Making a bootstrap see the offset charge of a loop of four Josephson junctions

Superconducting islands 1, 2 and 3 and the ground, 0, are joined by the junctions 1–0 (area 0.75), 1–3, 2–0 (area 0.5, two pairs at a time) and 2–3. A junction of the default area, 1, has capacitance C and Josephson energy 2, in units of e²/2C. H = 4(n − g)ᵀc⁻¹(n − g) + V, where c is the capacitance matrix in units of C, nⱼ = −i ∂/∂φⱼ counts Cooper pairs, with no cut-off, the offset charges are g = (0.4, 0, 0.25), and
  V = −1.5 cos φ₁ − 2 cos(φ₁ − φ₃) − cos 2φ₂ − 2 cos(φ₂ − φ₃).
Bound the ground energy E₀.

Bounds, including those on the charging energy, ε and the shift, are rounded outwards (lower ones down, upper ones up). Gaps and percentages come from the printed numbers.

Here c = [1.75, 0, −1; 0, 1.5, −1; −1, −1, 2], so the charging energy at g = 0 is 4n₁² + 4n₁n₂ + 6n₁n₃ + 5n₂² + 7n₂n₃ + 5.25n₃². With the offsets it is 4n₁² + 4n₁n₂ + 6n₁n₃ + 5n₂² + 7n₂n₃ + 5.25n₃² − 4.7n₁ − 3.35n₂ − 5.025n₃ + 1.568125. With uⱼ = exp(iφⱼ), n − g has the same commutators as n, so squares alone can't prove more than the ground energy at g = 0. But charges are integers, which makes each of these products P nonnegative:
  n₁(n₁ − 1), n₂(n₂ − 1), n₃(n₃ − 1), (n₁ + n₂)(n₁ + n₂ − 1), (n₁ + n₃)(n₁ + n₃ − 1), (n₂ + n₃)(n₂ + n₃ − 1), (n₁ − n₃)(n₁ − n₃ − 1), (n₁ − n₂)(n₁ − n₂ − 1), (n₂ − n₃)(n₂ − n₃ + 1), (n₁ + n₂ + n₃)(n₁ + n₂ + n₃ − 1)

Subtracting
  0.1n₁(n₁ − 1) + 0.3(n₂ + n₃)(n₂ + n₃ − 1) + 1.4(n₁ + n₂ + n₃)(n₁ + n₂ + n₃ − 1)
leaves the charging energy 2.5n₁² + 1.2n₁n₂ + 3.2n₁n₃ + 3.3n₂² + 3.6n₂n₃ + 3.55n₃² − 3.2n₁ − 1.65n₂ − 3.325n₃ + 1.568125, which is at least 0.3798 for all real n. Its offset can only raise the energy, so E₀ ≥ 0.3798 + min ε, where ε is the local energy of any exp F under 2.5n₁² + 1.2n₁n₂ + 3.2n₁n₃ + 3.3n₂² + 3.6n₂n₃ + 3.55n₃² + V. Take
  F = 0.33 cos φ₁ + 0.46 cos(φ₁ − φ₃) + 0.07 cos 2φ₂ + 0.41 cos(φ₂ − φ₃)
  ∂₁F = −0.33 sin φ₁ − 0.46 sin(φ₁ − φ₃)
  ∂₂F = −0.14 sin 2φ₂ − 0.41 sin(φ₂ − φ₃)
  ∂₃F = 0.46 sin(φ₁ − φ₃) + 0.41 sin(φ₂ − φ₃)
  ε = (−297263 − 270000 cos φ₁ − 54648 cos φ₃ + 54450 cos 2φ₁ − 275600 cos(φ₁ − φ₃) − 56580 cos(φ₁ − φ₂) − 30400 cos 2φ₂ − 34440 cos(φ₂ + φ₃) − 267000 cos(φ₂ − φ₃) + 54648 cos(2φ₁ − φ₃) + 11088 cos(φ₁ + 2φ₂) − 54120 cos(φ₁ + φ₂ − φ₃) + 54120 cos(φ₁ − φ₂ + φ₃) − 11088 cos(φ₁ − 2φ₂) + 120612 cos(2φ₁ − 2φ₃) − 30912 cos(φ₁ + 2φ₂ − φ₃) + 56580 cos(φ₁ + φ₂ − 2φ₃) + 30912 cos(φ₁ − 2φ₂ − φ₃) + 12936 cos 4φ₂ + 34440 cos(3φ₂ − φ₃) + 109265 cos(2φ₂ − 2φ₃))/400000
A sum of squares proves ε ≥ −2.6, so E₀ ≥ −2.2202. On the charge states (0, 0, 0), (0, 0, 1), (0, 1, 0), (1, −1, 1), (1, 0, 0), (1, 1, −1),
  H = [1.568125, 0, 0, 0, −0.75, 0; 0, 1.793125, −1, 0, −1, 0; 0, −1, 3.218125, 0, 0, −1; 0, 0, 0, 4.443125, −1, 0; −0.75, −1, 0, −1, 0.868125, −1; 0, 0, −1, 0, −1, 3.793125],
and the vector (0.37, 0.55, 0.23, 0.2, 1, 0.29) gives E₀ ≤ −0.45.

Level L imposes ⟨O†O⟩ ≥ 0 on products of up to L of V's exponentials, or up to L − 1 and one charge, and ⟨O†PO⟩ ≥ 0 on products of up to L − 1. The duals are checked exactly. The gap is the distance to the best upper bound, relative to the shift E₀(g) − E₀(0) ≈ 0.389.

L | free moments | lower bound without P | with P | gap | seconds
1 | 41 | −2.20 | −2.07 | 2.8 | 0.07
2 | 468 | −1.4364 | −1.0819 | 0.22 | 16

A trial state with all |nⱼ| ≤ 9 gives E₀ ≤ −0.997. At g = 0, the last bound without P and a similar trial state put E₀(0) in [−1.4364, −1.3864], so the shift lies in [0.304, 0.440]. At level 2 the heaviest term with P is about 1.4 O†PO, with P = (n₁ + n₂ + n₃)(n₁ + n₂ + n₃ − 1) and O ≈ 1 − 0.1u₁ − 0.1u₁⁻¹ + 0.1u₁u₃⁻¹ − 0.1u₂u₃⁻¹ + 0.1u₂⁻¹u₃ − 0.1u₁⁻¹u₃, rounded to tenths and without any smaller terms.

kept at level 2 (selected cases) | lower bound | part of the full gain
no P | −1.4364 | 0%
only ⟨P⟩ ≥ 0 | −1.3013 | 38.1%
only single islands' P | −1.3296 | 30.1%
only P = n₁(n₁ − 1) | −1.3399 | 27.2%
only P = n₂(n₂ − 1) | −1.4364 | 0%
only P = n₃(n₃ − 1) | −1.4127 | 6.7%
only P = (n₁ + n₂)(n₁ + n₂ − 1) | −1.4163 | 5.7%
only P = (n₁ + n₃)(n₁ + n₃ − 1) | −1.3535 | 23.4%
only P = (n₂ + n₃)(n₂ + n₃ − 1) | −1.3639 | 20.5%
only P = (n₁ + n₂ + n₃)(n₁ + n₂ + n₃ − 1) | −1.1951 | 68.1%
everything | −1.0819 | 100%

The last optimum without P has ⟨n⟩ = g, and its least ⟨P⟩ is ⟨(n₁ + n₂ + n₃)(n₁ + n₂ + n₃ − 1)⟩ = −0.15, which no integer charge allows.

As the first offset varies, with the products P shifted to follow it:

g₁ | E₀, from level 2 and a trial state
0 | [−1.259, −1.181]
0.2 | [−1.058, −0.960]
0.6 | [−1.284, −1.216]
0.8 | [−1.364, −1.299]